Handy–Bessis bounds for the well 0.5x¹²

A particle on the whole line has H = p² + V, with V = 0.5x¹² and ħ = 2m = 1. Bound the lowest level, E₀.

Bounds, including derived ones, are rounded outwards (lower ones down, upper ones up). Widths come from the printed numbers.

The lowest state has no node, so μₜ = ∫xᵗψ dx are the moments of a positive measure. For a test function h, (H − E)h = R with
  R = −h″ + (0.5x¹² − E)h.
At E = E₀, ∫Rψ dx = 0. Taking h = xᵗ for even t gives
  0.5μₜ₊₁₂ − Eμₜ − t(t − 1)μₜ₋₂ = 0
With μ₀ = 1, in terms of E, μ₂, μ₄, μ₆ and μ₈,
  μ₁₂ = 2E
  μ₁₄ = 4 + 2Eμ₂
  μ₁₆ = 24μ₂ + 2Eμ₄
  μ₁₈ = 60μ₄ + 2Eμ₆
  μ₂₀ = 112μ₆ + 2Eμ₈

Their Hankel matrix must be positive. For instance,
  μ₈μ₁₂ − μ₁₀² = 2Eμ₈ − μ₁₀² ≥ 0
  μ₁₀μ₁₄ − μ₁₂² = −4E² + 4μ₁₀ + 2Eμ₁₀μ₂ ≥ 0
Where that fails, some h has R > 0, which the integral above forbids at E₀. At E = 0.5,
  h = x⁴ − 10x² + 30
  h″ = 12x² − 20
  R = 0.5x¹⁶ − 5x¹⁴ + 15x¹² − 0.5x⁴ − 7x² + 5
R is positive, with minimum 1.1 at x ≈ ±0.802. As h > 0 too, the local energy E + R/h exceeds E, and E₀ > 0.5 (Barta).
At E = 1.7,
  h = x⁶ − 20x⁴ + 120x² − 145
  h″ = 30x⁴ − 240x² + 240
  R = 0.5x¹⁸ − 10x¹⁶ + 60x¹⁴ − 72.5x¹² − 1.7x⁶ + 4x⁴ + 36x² + 6.5
R is positive, with minimum 6.4 at x ≈ ±1.15. Here h changes sign at x ≈ ±1.27. Kept only where h < 0, so that hR < 0, the test function is a trial state of energy below E, so E₀ < 1.7.
The table has the best bounds found as more moments are used, each with an exactly checked h. Diagonalization guides the search for E. The interval's width is relative to the first excitation energy, E₁ − E₀ ≈ 3.64.

moments up to | largest parity block | E₀ | width | seconds
x¹² | 4 | ≥ −0.1 | — | 0.03
x¹⁴ | 4 | ≥ −0.1 | — | 0.02
x¹⁶ | 5 | ≥ 0.75 | — | 0.02
x²⁰ | 6 | [1.17, 1.39] | 0.060 | 0.02
x²⁴ | 7 | [1.187, 1.250] | 0.017 | 0.03
x²⁸ | 8 | [1.2322, 1.248] | 0.0043 | 0.03
x³² | 9 | [1.2326, 1.2358] | 8.8×10⁻⁴ | 0.04
x⁴⁰ | 11 | [1.23508, 1.235212] | 3.6×10⁻⁵ | 0.06

Any positive factor may multiply both the measure and the test function, which changes the recursion. With moments up to x²⁰, and factors scaled to the diagonalized state's size:

factor | E₀ | width
exp(−0.4x²) | [1.17, 1.45] | 0.077
exp(−x²) | [1.05, 1.38] | 0.091
exp(−2x²) | [0.99, 1.35] | 0.099
exp(−0.3x⁴) | [1.192, 1.36] | 0.046
exp(−0.7x⁴) | [1.16, 1.37] | 0.058
exp(−2x⁴) | ≤ 2.2 | —

With the factor exp(−0.3x⁴),
  R = −h″ + 2.4x³h′ + (0.5x¹² − 1.44x⁶ + 3.6x² − E)h
  0.5μₜ₊₁₂ − 1.44μₜ₊₆ + 1.2(2t + 3)μₜ₊₂ − Eμₜ − t(t − 1)μₜ₋₂ = 0
At E = 1.17,
  h = x⁸ − 6x⁶ + 12.4x⁴ − 20x² + 33.4
  h′ = 8x⁷ − 36x⁵ + 49.6x³ − 40x
  h″ = 56x⁶ − 180x⁴ + 148.8x² − 40
  R = 0.5x²⁰ − 3x¹⁸ + 6.2x¹⁶ − 11.44x¹⁴ + 25.34x¹² + 4.944x¹⁰ − 80.37x⁸ + 66.604x⁶ − 2.508x⁴ − 5.16x² + 0.922
R is positive, with minimum 0.19 at x ≈ ±0.466. Also h > 0, so E₀ > 1.17.
At E = 1.28,
  h = x¹⁰ − 20x⁸ + 150x⁶ − 330x⁴ + 580x² − 910
  h′ = 10x⁹ − 160x⁷ + 900x⁵ − 1320x³ + 1160x
  h″ = 90x⁸ − 1120x⁶ + 4500x⁴ − 3960x² + 1160
  R = 0.5x²² − 10x²⁰ + 75x¹⁸ − 166.44x¹⁶ + 318.8x¹⁴ − 643.4x¹² + 17.92x¹⁰ + 1800.4x⁸ − 2117.6x⁶ + 794.4x⁴ − 58.4x² + 4.8
R is positive, with minimum 3.6 at x ≈ ±0.210. Here h changes sign at x ≈ ±1.51, so E₀ < 1.28.

moments up to | E₀ with this factor | width | seconds
x¹² | ≥ −0.1 | — | 0.02
x¹⁴ | [−0.1, 2.1] | 0.60 | 0.02
x¹⁶ | [0.77, 2.1] | 0.37 | 0.02
x²⁰ | [1.192, 1.36] | 0.046 | 0.02
x²⁴ | [1.226, 1.258] | 0.0088 | 0.03
x²⁸ | [1.2311, 1.2361] | 0.0014 | 0.04
x³² | [1.23504, 1.2360] | 2.6×10⁻⁴ | 0.05
x⁴⁰ | [1.235180, 1.235208] | 7.7×10⁻⁶ | 0.09

Perturbation theory about the oscillator 16x², whose lowest state is exp(−2x²), multiplies that state by 1 + h₁ + h₂ + …, with
  h₁ = (15572715x² − 207900x⁴ − 221760x⁶ − 190080x⁸ − 135168x¹⁰ − 81920x¹²)/15728640
Its partial sums, of the terms as rounded, compare with the best bounds on E₀ as follows.

order | energy term | sum | (sum − nearer bound)/(E₁ − E₀)
0 and 1 | ≈ 2.020 | 2.020 | 0.22
2 | ≈ −0.466 | 1.554 | 0.088
3 | ≈ 0.115 | 1.669 | 0.12
4 | ≈ −32.193 | −30.524 | −8.7
5 | ≈ 10437.394 | 10406.870 | 2900

Let E* be the lowest level for odd states. With test functions x exp(−0.3x⁴) h,
  R = −h″ + (2.4x³ − 2x⁻¹)h′ + (0.5x¹² − 1.44x⁶ + 6x² − E)h
  0.5μₜ₊₁₂ − 1.44μₜ₊₆ + 1.2(2t + 5)μₜ₊₂ − Eμₜ − t(t + 1)μₜ₋₂ = 0
  μ₁₂ = 2E − 12μ₂ + 2.88μ₆
  μ₁₄ = 12 + 2Eμ₂ − 21.6μ₄ + 2.88μ₈
  μ₁₆ = 40μ₂ + 2Eμ₄ − 31.2μ₆ + 2.88μ₁₀
At E = 4.83,
  h = x⁸ − 6x⁶ + 13.86x⁴ − 23.6x² + 29.2
  h′ = 8x⁷ − 36x⁵ + 55.44x³ − 47.2x
  h″ = 56x⁶ − 180x⁴ + 166.32x² − 47.2
  R = 0.5x²⁰ − 3x¹⁸ + 6.93x¹⁶ − 13.24x¹⁴ + 23.24x¹² + 5.2416x¹⁰ − 93.246x⁸ + 131.148x⁶ − 69.8238x⁴ + 11.988x² + 0.564
R is positive, with minimum 0.069 at x ≈ ±0.758. Also h > 0, so E* > 4.83.
At E = 5,
  h = x¹⁰ − 12x⁸ + 53x⁶ − 110x⁴ + 182x² − 220
  h′ = 10x⁹ − 96x⁷ + 318x⁵ − 440x³ + 364x
  h″ = 90x⁸ − 672x⁶ + 1590x⁴ − 1320x² + 364
  R = 0.5x²² − 6x²⁰ + 26.5x¹⁸ − 56.44x¹⁶ + 108.28x¹⁴ − 156.32x¹² − 149x¹⁰ + 769.12x⁸ − 800.2x⁶ + 289.6x⁴ − 30x² + 8
R is positive, with minimum 1.0 at x ≈ ±0.906. Here h changes sign at x ≈ ±1.56, so E* < 5.
Moments up to x⁴⁰ put E* in [4.879068, 4.87915], and E* − E₀ in [3.64386, 3.64397].